Onsager's bound with moving nuclei: two of charge 6 and mass 1/2, with two of charge −1

In the 3D continuum and in atomic units, two particles of mass 1/2 and charge 6 and two of mass 1 and charge −1 interact by Coulomb forces alone. No exchange symmetry is imposed. Bound E, the bottom of the spectrum at zero total momentum.

Final and intermediate bounds are rounded outwards (lower ones down, upper ones up), with their coefficients rounded in the safe direction. Gaps come from the printed bounds.

1. Equal shares. Drop the repulsions, and let each particle split its kinetic energy equally among its attractive pairs. Each of the 4 pairs is a hydrogen atom, ak² − 6/r ≥ −36/(4a), where k is conjugate to r and a = 1/2 + 1/4 = 3/4. So E ≥ −144/(4·(3/4)) = −48.

2. Tuned shares. Write the momenta as Q/2 + uᵢ for the positive particles and −Q/2 + vⱼ for the negative ones, where Σ uᵢ = Σ vⱼ = 0. Let S = Σ uᵢ² and S′ = Σ vⱼ². The commutators of rᵢⱼ with uᵢ, −vⱼ and Q are 1/2, 1/2 and 1 times the canonical one. The kinetic energy is S + S′/2 + 3Q²/4. Since (1/2)·0.682 + (1/2)·0.482 + 0.418 = 1, k = 0.682uᵢ − 0.482vⱼ + 0.418Q is conjugate to rᵢⱼ, and Σ k² ≤ 0.93025S + 0.46465S′ + 0.69890Q². With a = 1.07, aΣ k² is at most the kinetic energy, term by term, so E ≥ −144/(4·1.07) = −3600/107 ≥ −33.65.

3. Onsager's argument. Split 1/r = w + s with s = δ/(e^(δr) − 1). At wavenumber cδ, w's Fourier transform is proportional to 1/c² − Σ 2n/(n² + c²)², which is positive (Mathieu). So Σ qᵢqⱼw ≥ 0 with i = j included, and w(0) = δ/2. The w terms of all pairs are at least −(2·36 + 2)δ/4. Of the s terms keep only the attractions, with the last step's a and Hulthén's ak² − 6s ≥ −(6 − aδ)²/(4a):
E ≥ −4(6 − 1.07δ)²/(4·1.07) − 37δ/2 ≥ −33.65 − 13δ/2 − 1.07δ². No δ > 0 gains anything.

4. A trial state. Form two separate atoms. In a product of e^(−ζr) about a nucleus, the recoil's cross terms vanish, and the reduced mass is 1/3.
With one particle attached, the energy 3ζ²/2 − 6ζ is −6 at ζ = 2.
So E ≤ −2·6 = −12.

Result: −33.65 ≤ E ≤ −12. Relative to the trial state's total binding, 12, the gaps are 300% (equal shares) and 180% (tuned shares).

Second case. Two particles of mass 1 and charge 6 and two of mass 1 and charge −1 interact by Coulomb forces alone.

1. Equal shares. Each of the 4 pairs is a hydrogen atom, ak² − 6/r ≥ −36/(4a), where k is conjugate to r and a = 1/4 + 1/4 = 1/2. So E ≥ −144/(4·(1/2)) = −72.

2. Tuned shares. The kinetic energy is S/2 + S′/2 + Q²/2. Since (1/2)·0.586 + (1/2)·0.586 + 0.414 = 1, k = 0.586uᵢ − 0.586vⱼ + 0.414Q is conjugate to rᵢⱼ, and Σ k² ≤ 0.68680S + 0.68680S′ + 0.68559Q². With a = 0.728, aΣ k² is at most the kinetic energy, term by term, so E ≥ −144/(4·0.728) = −4500/91 ≥ −49.46.

3. Onsager's argument. The w terms of all pairs are at least −(2·36 + 2)δ/4.
E ≥ −4(6 − 0.728δ)²/(4·0.728) − 37δ/2 ≥ −49.46 − 13δ/2 − 0.728δ². No δ > 0 gains anything.

4. A trial state. Form two separate atoms. In a product of e^(−ζr) about a nucleus, the recoil's cross terms vanish, and the reduced mass is 1/2.
With one particle attached, the energy ζ² − 6ζ is −9 at ζ = 3.
So E ≤ −2·9 = −18.

Result: −49.46 ≤ E ≤ −18. Relative to the trial state's total binding, 18, the gaps are 300% (equal shares) and 175% (tuned shares).

Third case. Two particles of mass 4 and charge 6 and two of mass 1 and charge −1 interact by Coulomb forces alone.

1. Equal shares. Each of the 4 pairs is a hydrogen atom, ak² − 6/r ≥ −36/(4a), where k is conjugate to r and a = 1/16 + 1/4 = 5/16. So E ≥ −144/(4·(5/16)) = −115.2.

2. Tuned shares. The kinetic energy is S/8 + S′/2 + 5Q²/16. Since (1/2)·0.382 + (1/2)·0.764 + 0.427 = 1, k = 0.382uᵢ − 0.764vⱼ + 0.427Q is conjugate to rᵢⱼ, and Σ k² ≤ 0.29185S + 1.1674S′ + 0.72932Q². With a = 0.428, aΣ k² is at most the kinetic energy, term by term, so E ≥ −144/(4·0.428) = −9000/107 ≥ −84.12.

3. Onsager's argument. The w terms of all pairs are at least −(2·36 + 2)δ/4.
E ≥ −4(6 − 0.428δ)²/(4·0.428) − 37δ/2 ≥ −84.12 − 13δ/2 − 0.428δ². No δ > 0 gains anything.

4. A trial state. Form two separate atoms. In a product of e^(−ζr) about a nucleus, the recoil's cross terms vanish, and the reduced mass is 0.8.
With one particle attached, the energy 5ζ²/8 − 6ζ is −14.4 at ζ = 4.8.
So E ≤ −2·14.4 = −28.8.

Result: −84.12 ≤ E ≤ −28.8. Relative to the trial state's total binding, 28.8, the gaps are 300% (equal shares) and 192% (tuned shares).

Fourth case. Two particles of mass 10 and charge 6 and two of mass 1 and charge −1 interact by Coulomb forces alone.

1. Equal shares. Each of the 4 pairs is a hydrogen atom, ak² − 6/r ≥ −36/(4a), where k is conjugate to r and a = 1/40 + 1/4 = 0.275. So E ≥ −144/(4·0.275) = −1440/11 ≥ −131.0.

2. Tuned shares. The kinetic energy is S/20 + S′/2 + 0.275Q². Since (1/2)·0.267 + (1/2)·0.846 + 0.4435 = 1, k = 0.267uᵢ − 0.846vⱼ + 0.4435Q is conjugate to rᵢⱼ, and Σ k² ≤ 0.14258S + 1.4315S′ + 0.78677Q². With a = 0.349, aΣ k² is at most the kinetic energy, term by term, so E ≥ −144/(4·0.349) = −36000/349 ≥ −103.2.

3. Onsager's argument. The w terms of all pairs are at least −(2·36 + 2)δ/4.
E ≥ −4(6 − 0.349δ)²/(4·0.349) − 37δ/2 ≥ −103.2 − 13δ/2 − 0.349δ². No δ > 0 gains anything.

4. A trial state. Form two separate atoms. In a product of e^(−ζr) about a nucleus, the recoil's cross terms vanish, and the reduced mass is 10/11.
With one particle attached, the energy 0.55ζ² − 6ζ is −180/11 at ζ = 60/11.
So E ≤ −2·(180/11) = −360/11 ≤ −32.7.

Result: −103.2 ≤ E ≤ −32.7. Relative to the trial state's total binding, 32.7, the gaps are 301% (equal shares) and 216% (tuned shares).